The mixture A₂B₂C in a one-dimensional trap, with Gaussian forces

Two bosons A of mass 1, two bosons B of mass 6 and one particle C of mass 3 move in ℝ, each with p²/2m + ½mx² (ħ = ω = 1). A pair at distance r has V = 4 exp(−r²/4) for AA, V = −2 exp(−r²/4) for AB, V = −2 exp(−r²/4) for AC, V = 2 exp(−r²/4) for BB and V = 8 exp(−r²/4) for BC. E is the ground-state energy.

Bounds, including those on the pairs' levels, are rounded outwards (lower ones down, upper ones up). The gap and its percentage come from the printed numbers.

The total mass is 2 + 12 + 3 = 17. Post's identity makes H − 1/2 a sum of pair terms ½wp² + ½kr² + V, with k = mm′/17 and w = (m + m′)²/(17mm′). Bazley's projection certifies their levels.
pair | number | k | w | √(wk) | first order | level ≥
AA | 1 | 1/17 | 4/17 | 0.1176 | 0.0588 + 3.2660 | 0.6843
AB | 4 | 6/17 | 49/102 | 0.4118 | 0.2059 − 1.7598 | −1.6131
AC | 2 | 3/17 | 16/51 | 0.23529 | 0.1176 − 1.7321 | −1.7086
BB | 1 | 36/17 | 4/17 | 0.70588 | 0.3529 + 1.9215 | 2.2648
BC | 2 | 18/17 | 9/34 | 0.5294 | 0.2647 + 7.5425 | 5.3541
So E ≥ 0.5 + 0.6843 − 4 × 1.6131 − 2 × 1.7086 + 2.2648 + 2 × 5.3541 = 4.2877.

The internal kinetic energy of A₂ and B₂ can be reshared, since any normalized mix of pᵢ − P/N, pⱼ − P′/N′ and two species' relative momentum is conjugate to r, with P and P′ their total momenta. A share s from N bosons of total mass M gives like pairs w = 4s/M, and n unlike pairs √w = Σ√(s(N − 1)²/Mn) + √((M + M′)²/17MM′n). A gives 0.18 (was 2/17) to AA, 0.57 (was 12/17) to AB and 0.25 (was 3/17) to AC; B gives 0.32 (was 2/17) to AB, 0.34 (was 12/17) to BB and 0.34 (was 3/17) to BC (0.53 s to optimize).
pair | w, rounded down | √(wk) | first order | level ≥
AA | 0.18 × 2 ≥ 0.36000 | 0.1455 | 0.0728 + 3.1442 | 0.7192
AB | [√(0.57 × 1/8) + √(0.32 × 1/48) + √(49/408)]² ≥ 0.48320 | 0.4130 | 0.2065 − 1.7592 | −1.6120
AC | [√(0.25 × 1/4) + √(25/204)]² ≥ 0.36008 | 0.25208 | 0.1260 − 1.7168 | −1.6887
BB | 0.34 × 1/3 ≥ 0.11333 | 0.48989 | 0.2449 + 1.9446 | 2.1821
BC | [√(0.34 × 1/24) + √(25/136)]² ≥ 0.30005 | 0.5636 | 0.2818 + 7.5155 | 5.3807
Now E ≥ 0.5 + 0.7192 − 4 × 1.6120 − 2 × 1.6887 + 2.1821 + 2 × 5.3807 = 4.3373.

From above take exp(−½Σar²), with a = −0.33 for AA, 0.59 for AB, 0.35 for AC, 2 for BB and −0.13 for BC. A pair has ⟨r²⟩ = (1/2)R and ⟨exp(−r²/4)⟩ = (1 + R/4)^(−1/2), where R is its resistance in a network of conductances a. Modes within A have stiffness −2 × 0.33 + 2 × 0.59 + 1 × 0.35 = 0.87 and within B have stiffness 2 × 0.59 + 2 × 2 − 1 × 0.13 = 5.05. Energies are rounded up.
pair | R | (1/4)a(1/m + 1/m′) | (1/4)kR | ⟨V⟩ | all such pairs
AA | 2/0.87 ≈ 2.299 | −0.1650 | 0.0339 | 3.1876 | 3.0565
AB | (1/2)/0.87 + (1/2)/5.05 + 1/1.9464 ≈ 1.1875 | 0.1721 | 0.1048 | −1.7562 | −5.9172
AC | (1/2)/0.87 + 1/0.4078 ≈ 3.027 | 0.1167 | 0.1336 | −1.5089 | −2.5172
BB | 2/5.05 ≈ 0.3960 | 0.1667 | 0.2097 | 1.9078 | 2.2842
BC | (1/2)/5.05 + 1/0.27987 ≈ 3.6721 | −0.0162 | 0.9721 | 5.7765 | 13.4648
With the centre of mass, E ≤ 10.8711.

So 4.3373 ≤ E ≤ 10.8711. The gap 6.5338 is 24% of the trial state's Σ|⟨V⟩| = 26.7, and resharing gained little. Gaussians of the unrounded widths overshoot the reshared levels by totals of 2.5414 for AA, 0.2493 for AB, 0.6863 for AC, 0.0069 for BB and 2.7767 for BC, leaving 0.2732 for the trial state's extra kinetic energy and rounding. Repulsion wins, as E is above the free 2.5.

Changing only AB gives:
V for AB | A's share to AB | Post | reshared | upper
2 exp(−r²/4) | 0.29 | 17.518 | 17.621 | 23.267
−exp(−r²/4) | 0.46 | 7.970 | 8.027 | 14.315
−4 exp(−r²/4) | 0.7 | −3.210 | −3.142 | 3.667